The vorticity at which a superconducting ring nucleates in a non-uniform field

The linearized Ginzburg–Landau operator H = (−i∇ − A)² acts on the continuum ring 1/2 < r < 1, with ∂ψ/∂r = 0 at r = 1/2 and ∂ψ/∂r = 0 at r = 1. The field is B = −2 + 8r², in the hole too, so A_φ = −r + 2r³. Which angular factor e^(imφ) has the lowest level E, and what is E?

Bounds, including those on the potential, are rounded outwards (lower ones down, upper ones up). Gaps come from the printed numbers.

The enclosed flux is Φ = −r² + 2r⁴ quanta, and sector m has the potential (m − Φ)²/r². Since −0.125 ≤ Φ ≤ 1, any m < −1 or m > 1 has a higher potential everywhere than the nearer of those two, and can't be lowest. Put r = 1/2 + ½x and call the radial function f(x). For f > 0 obeying the boundary conditions, a sector's lowest level lies within the range of Hf/f (Barta). When its numerator and denominator are expanded in x^j(1 − x)^(n − j), with n the larger degree, Hf/f is a weighted mean of the ratios of their coefficients. Numerical solutions suggest separating the sectors at 1.

The potential alone exceeds 1.9 for m = −1.

m = 0: Hf = [−(64 + 64x)f″ − 64f′ + (1 − x − 7x² − x³ + 15x⁴ + 17x⁵ + 7x⁶ + x⁷)f]/(16 + 16x), with f′(1) = 0 and f′(0) = 0.
  f = 27 − 3x² + 2x³, f′ = −6x + 6x²,
  Hf/f = (411 − 27x − 1344x² − 22x³ + 424x⁴ + 448x⁵ + 142x⁶ + 6x⁷ + 13x⁸ + 11x⁹ + 2x¹⁰)/(432 + 432x − 48x² − 16x³ + 32x⁴).
The ratios are 411/432 ≈ 0.95, 4083/4752 ≈ 0.86, 16908/23280 ≈ 0.73, 37574/66992 ≈ 0.56, 46680/125584 ≈ 0.37, 27436/160464 ≈ 0.17, −3200/141712 ≈ −0.02, −15448/85520 ≈ −0.18, −8848/33792 ≈ −0.26, −1632/7904 ≈ −0.21, 64/832 ≈ 0.08, all below 1.

m = 1: Hf = [−(64 + 128x + 64x²)f″ − (64 + 64x)f′ + (81 − 72x² − 72x³ − 2x⁴ + 32x⁵ + 24x⁶ + 8x⁷ + x⁸)f]/(16 + 32x + 16x²).
  f = 9 + 3x² − 2x³, f′ = 6x − 6x²,
  Hf/f = (345 − 384x + 747x² + 342x³ − 234x⁴ + 216x⁵ + 354x⁶ + 172x⁷ + 17x⁸ − 24x⁹ − 13x¹⁰ − 2x¹¹)/(144 + 288x + 192x² + 64x³ − 16x⁴ − 32x⁵).
The ratios are 345/144 ≈ 2.40, 3411/1872 ≈ 1.82, 15882/10992 ≈ 1.44, 46710/38512 ≈ 1.21, 97164/89488 ≈ 1.09, 149652/144784 ≈ 1.03, 172632/166352 ≈ 1.04, 148264/135632 ≈ 1.09, 93120/76832 ≈ 1.21, 41088/28768 ≈ 1.43, 11520/6400 ≈ 1.80, 1536/640 ≈ 2.40, all above 1.

So the ground state has m = 0. Polynomials fitted to flatten Hf/f about the numerical energies, checked exactly, for it and for m = 1, which lies about 1.30 higher:
degree | E ≥ | E ≤ | m = 1 level ≥ | ≤ | E's gap/splitting | seconds
3 | 0.02 | 0.62 | 1.1 | 2.5 | 0.46 | 0.01
4 | 0.11 | 0.30 | 1.40 | 1.62 | 0.15 | 0.01
6 | 0.2009 | 0.2033 | 1.494 | 1.516 | 0.0018 | 0.02
8 | 0.202009 | 0.202077 | 1.5039 | 1.5052 | 5.2e-5 | 0.03
11 | 0.20204226 | 0.20204246 | 1.504552 | 1.504563 | 1.5e-7 | 0.04

The candidate sectors' lowest levels are about 2.548 (m = −1), 0.202 (m = 0) and 1.505 (m = 1).

The lowest sector as B is scaled:
factor | m | lower | upper
0.3 | 0 | 0.0182 | 0.0183
0.55 | 0 | 0.0613 | 0.0614
0.85 | 0 | 0.1461 | 0.1462
1 | 0 | 0.2020 | 0.2021
1.1 | 0 | 0.2441 | 0.2442